A particle in a polyiamond of 14 triangles

·· ▼A ▲B ▼C ▲D ▼E ▲F
▼G ▲H ▼I ▲J ▼K ▲L ··
·· ▼M ·· ▼N ·· ·· ··

These equilateral triangles of side 1 are joined along their common edges. Bound the lowest eigenvalue λ₁ of the continuum −∇² with hard walls. Then enclose the next levels.

Bounds are rounded outwards (lower ones down, upper ones up), and the tabulated levels μ are rounded down. Gaps and ratios come from the printed bounds.

The area is 7√3/2, so Faber–Krahn gives λ₁ ≥ 2.997. Along the three lattice directions, chord lengths ℓ are at most (3, 3, 3) in B, I and J; (3, 3, 2) in C, D, H and K; (3, 3, 1) in A, E and N. Each chord costs at least π²/ℓ², |∇ψ|² is 2/3 of the three squared derivatives' sum, and no triangle, listed or not, has a smaller Σ1/ℓ² than the first, so λ₁ ≥ (2π²/3)(1/9 + 1/9 + 1/9) ≥ 2.193.

Crouzeix–Raviart functions are linear on each triangle and match only at edge midpoints. Their lowest level μ obeys μu = 16u − 4s, where s sums u over the other edges of an edge's two triangles. By Collatz–Wielandt, the largest s/u for any positive u on the 14 inner edges bounds μ from below:

edge | u | s | s/u ≤
AB | 39 | 50 + 75 = 125 | 3.206
BC | 50 | 39 + 75 + 47 = 161 | 3.220
BI | 75 | 39 + 50 + 69 + 83 = 241 | 3.214
CD | 47 | 50 + 38 + 63 = 151 | 3.213
DE | 38 | 47 + 63 + 12 = 122 | 3.211
DK | 63 | 47 + 38 + 74 + 43 = 202 | 3.207
EF | 12 | 38 | 3.167
GH | 32 | 69 + 32 = 101 | 3.157
HI | 69 | 75 + 32 + 32 + 83 = 222 | 3.218
HM | 32 | 32 + 69 = 101 | 3.157
IJ | 83 | 75 + 69 + 74 + 49 = 267 | 3.217
JK | 74 | 63 + 83 + 49 + 43 = 238 | 3.217
JN | 49 | 83 + 74 = 157 | 3.205
KL | 43 | 63 + 74 = 137 | 3.187

So μ ≥ 16 − 4×161/50 = 78/25, from BC. Liu's bound 1/λ₁ ≤ 1/μ + (0.1893h)² allows for what such functions miss on triangles of side h. With h = 1 it gives λ₁ ≥ 2.806. From above, take a continuous piecewise linear ψ with these values on the lattice with h = 1/2, where dots lie on the wall:

     ·   ·   ·   ·   ·   ·   ·
       ·   5  11  11   6   1   ·
 ·   ·   ·  13  17  12   ·   ·   ·
   ·   2   7  13  13   6   ·
     ·   2   ·   6   ·   ·   ·
       ·   ·   ·   ·
         ·       ·

With Σψ² = 1373 and Σψψ′ = 2915 over neighbouring pairs, λ₁ ≤ 32(4119 − 2915)/(4119 + 2915) ≤ 5.478. On finer meshes, the same two methods give:

h | edges | μ | lower | upper | gap/upper | time
1/2 | 70 | 4.0177 | 3.878 | 5.465 | 29% | 7 ms
1/4 | 308 | 4.3547 | 4.312 | 4.868 | 11% | 10 ms
1/8 | 1288 | 4.487 | 4.475 | 4.685 | 4.5% | 20 ms
1/16 | 5264 | 4.540 | 4.537 | 4.620 | 1.8% | 0.3 s (also bounding λ₂ to λ₉)

The finest mesh also proves λ₂ ≥ ρ = 9.52. For a normalized trial state u of energy Λ < ρ and a field σ with div σ = −Λu, let η² = ∫|σ − ∇u|². Lehmann–Goerisch gives 1/λ₁ ≤ 1/Λ + ρη²/(Λ²(ρ − Λ)).

degree | triangles | η² | lower | upper Λ | gap/upper | time
2 | 56 | 0.15 | 4.40 | 4.681 | 6.0% | 10 ms
4 | 56 | 0.038 | 4.529 | 4.602 | 1.6% | 20 ms
2 | 136, graded | 0.023 | 4.554 | 4.599 | 0.98% | 20 ms
4 | 216, graded | 0.00018 | 4.57807 | 4.578425 | 0.0078% | 30 ms

With λ₆ ≥ 19.9 and five trial states of degree 4, the matrix form of the same bound gives:

level | Liu, h = 1/16 | lower | upper | upper over λ₁'s
2 | 9.520 | 9.6341 | 9.6363 | 2.10
3 | 12.30 | 12.3784 | 12.3795 | 2.70
4 | 13.92 | 14.0128 | 14.0148 | 3.06
5 | 19.04 | 19.136 | 19.147 | 4.18